The Hartree–Fock weight in cyanamide, from energy moments

Cyanamide, CH₂N₂, has the SMILES NC#N, whose order numbers its heavy atoms. The conformer taken has these (x, y, z) in Å and their images under x → −x: N1 (0, −0.21, 0.58), C2 (0, −0.05, −0.76), N3 (0, 0.02, −1.92), H on N1 (−0.84, 0.12, 1.05). Ĥ is the Coulomb Hamiltonian of 14 electrons (8 more are frozen) in 10 orbitals: 5a′² 6a′² 1a″² 7a′² 8a′² 2a″² 9a′² of Hartree–Fock (RHF) in cc-pVDZ, and the lowest 3 of the 6 virtual combinations closest to the STO-3G space. Its rounded integrals define a finite-basis problem, not the continuum one. Energies are in mEh, with totals counted from E(RHF) = −147.924 Eh. The Fock levels are 5a′ −1186 (44% on N3), 6a′ −790 (53% on N1), 1a″ −732 (56% on N1), 7a′ −571 (49% on N1), 8a′ −550 (85% on N3), 2a″ −458 (51% on N3), 9a′ −411 (48% on N3), 3a″ 307, 10a′ 342 (52% on C2) and 11a′ 472 (36% on N1). Percentages are uncertified weights of orbitals on atoms and, below, of vectors in excitations i → a of the RHF determinant (only the largest are listed).

ψ is the lowest of 2528 ¹A′ states (in Cs), with energy E₀. Bound w = |⟨Φ|ψ⟩|², for the RHF determinant Φ, from its Lanczos coefficients a_k (diagonal) and b_k, which encode its energy moments, and a sharp floor under the second level. Bounds are rounded outwards. Widths are taken from the printed bounds; other table entries, intermediate steps and diagnostics use unrounded values.

As exceptions, (V/D)², the share of the variance and the share of the slack come from the printed numbers.

The second ¹A′ level (49% 9a′ → 10a′), rounded down, is β = 307. A verified Cholesky factorization of Ĥ − β plus a rank-one term proves that only ψ lies below it (this step needs the whole matrix, and is not timed below). So w is Φ's whole weight below 307. These are the heaviest excitations in ψ, each with the norm V and mean energy D of its part of ĤΦ, and the first-order weight (V/D)² (all uncertified):
excitation | coupling V | energy D | (V/D)² | weight in ψ
2a″ 9a′ → 3a″ 10a′ | 174 | 1086 | 0.026 | 0.014
2a″² → 3a″² | 136 | 856 | 0.025 | 0.013
9a′² → 10a′² | 105 | 936 | 0.013 | 0.0074
7a′ 2a″ → 3a″ 10a′ | 110 | 1191 | 0.0085 | 0.0046
7a′ 9a′ → 10a′² | 63 | 1228 | 0.0026 | 0.0029

Their V² make up 59% of the variance, b₁² = 358.08². With a₁ = 0, Cantelli's inequality gives w ≥ 307²/(307² + 358.08²) ≈ 0.423. Next, a₂ = 1591.79, so the Ritz values are 795.895 ∓ √(795.895² + 358.08²) = −76.84 and 1668.63. As E₀ is below the first, averaging (Ĥ − 1668.63)² in Φ gives w ≤ (358.08² + 1668.63²)/1745.47² ≈ 0.956 (Gauss). For the other side, the pivots of the Lanczos matrix minus β start from d₁ = −307, with d₂ = 1591.79 − 307 + 358.08²/307 = 1702.4. Closing the chain with a* = β + b₂²/d₂ = 307 + 668.16²/1702.4 = 569.2 makes β an eigenvalue, with the levels −120.4, 307 and 1974.4 (Gauss–Radau) and the lowest eigenvector (1, −0.3363, 0.3258). No spectrum with these moments has less weight below β (Chebyshev–Markov–Stieltjes), so w ≥ 1/(1 + 0.3363² + 0.3258²) ≈ 0.820.

Repeating this for 10 steps (65 ms to find a_k and b_k), the lowest levels also enclose E₀ (Lehmann, Ritz). The last column uses the uncertified w = 0.93843:
k | a_k | b_k | d_k | a* | E₀ ≥ | E₀ ≤ | w ≥ | w ≤ | width/(1 − w)
1 | 0 | 358 | −307 | −111 | −417.7 | 0 | 0.423 | 1 | 9.4
2 | 1592 | 668 | 1702 | 569 | −120.5 | −76.8 | 0.820 | 0.956 | 2.2
3 | 2731 | 1183 | 2162 | 955 | −92.7 | −84.4 | 0.910 | 0.945 | 0.57
4 | 3379 | 1580 | 2424 | 1337 | −88.1 | −85.9 | 0.930 | 0.942 | 0.19
5 | 3521 | 1619 | 2184 | 1506 | −87.00 | −86.34 | 0.9360 | 0.9399 | 0.063
6 | 3315 | 1708 | 1808 | 1919 | −86.77 | −86.51 | 0.9374 | 0.9391 | 0.028
7 | 4012 | 1832 | 2092 | 1912 | −86.679 | −86.583 | 0.93798 | 0.93873 | 0.012
8 | 4578 | 2209 | 2666 | 2137 | −86.645 | −86.606 | 0.93825 | 0.93858 | 0.0054
9 | 4785 | 2150 | 2648 | 2053 | −86.631 | −86.615 | 0.93837 | 0.93852 | 0.0024
10 | 3734 | 1671 | 1681 | 1968 | −86.6261 | −86.6201 | 0.938412 | 0.938474 | 0.0010

At k = 3, 81% of the slack is in the lower bound, whose spectrum puts 0.045 at 307. The true second level has 0.00085, and the heaviest excited levels have 0.0046 at 592 (57% 2a″ 9a′ → 3a″ 10a′), 0.0037 at 1110 (18% 2a″ 9a′ → 3a″ 10a′) and 0.0037 at 1343 (7.7% 8a′ 2a″ 9a′ → 3a″ 10a′ 11a′), uncertified. Lowering β to 110 or −8 would leave w ≥ 0.841 or 0.553. Knowing E₀ = −86.62 would give Eckart's w ≥ 307/393.62 ≈ 0.779, and Gordon's w ≤ 1/(1 + (86.62/358.08)²) ≈ 0.945, and then [0.922, 0.941] at k = 2, [0.9353, 0.9392] at k = 3 and [0.9375, 0.9388] at k = 4.

Varying N1–C2 (moving its two sides rigidly), with new orbitals each time:
N1–C2 | b₁ | a₂ | b₂ | β | w ≥ (Cantelli) | w at k = 2 | w later | heaviest excitation
1.20 Å | 335 | 1543 | 607 | 311 | 0.462 | [0.845, 0.959] | [0.9415, 0.9450] at k = 5 | 1.4% 2a″ 9a′ → 3a″ 10a′
1.35 Å | 358 | 1592 | 668 | 307 | 0.423 | [0.820, 0.956] | [0.9360, 0.9399] at k = 5 | 1.4% 2a″ 9a′ → 3a″ 10a′
1.50 Å | 380 | 1520 | 634 | 290 | 0.368 | [0.798, 0.948] | [0.9235, 0.9285] at k = 5 | 1.4% 2a″² → 3a″²
1.60 Å | 387 | 1454 | 611 | 217 | 0.238 | [0.737, 0.942] | [0.9147, 0.9188] at k = 6 | 1.5% 2a″² → 3a″²

So w falls at each step from 1.20 Å to 1.60 Å.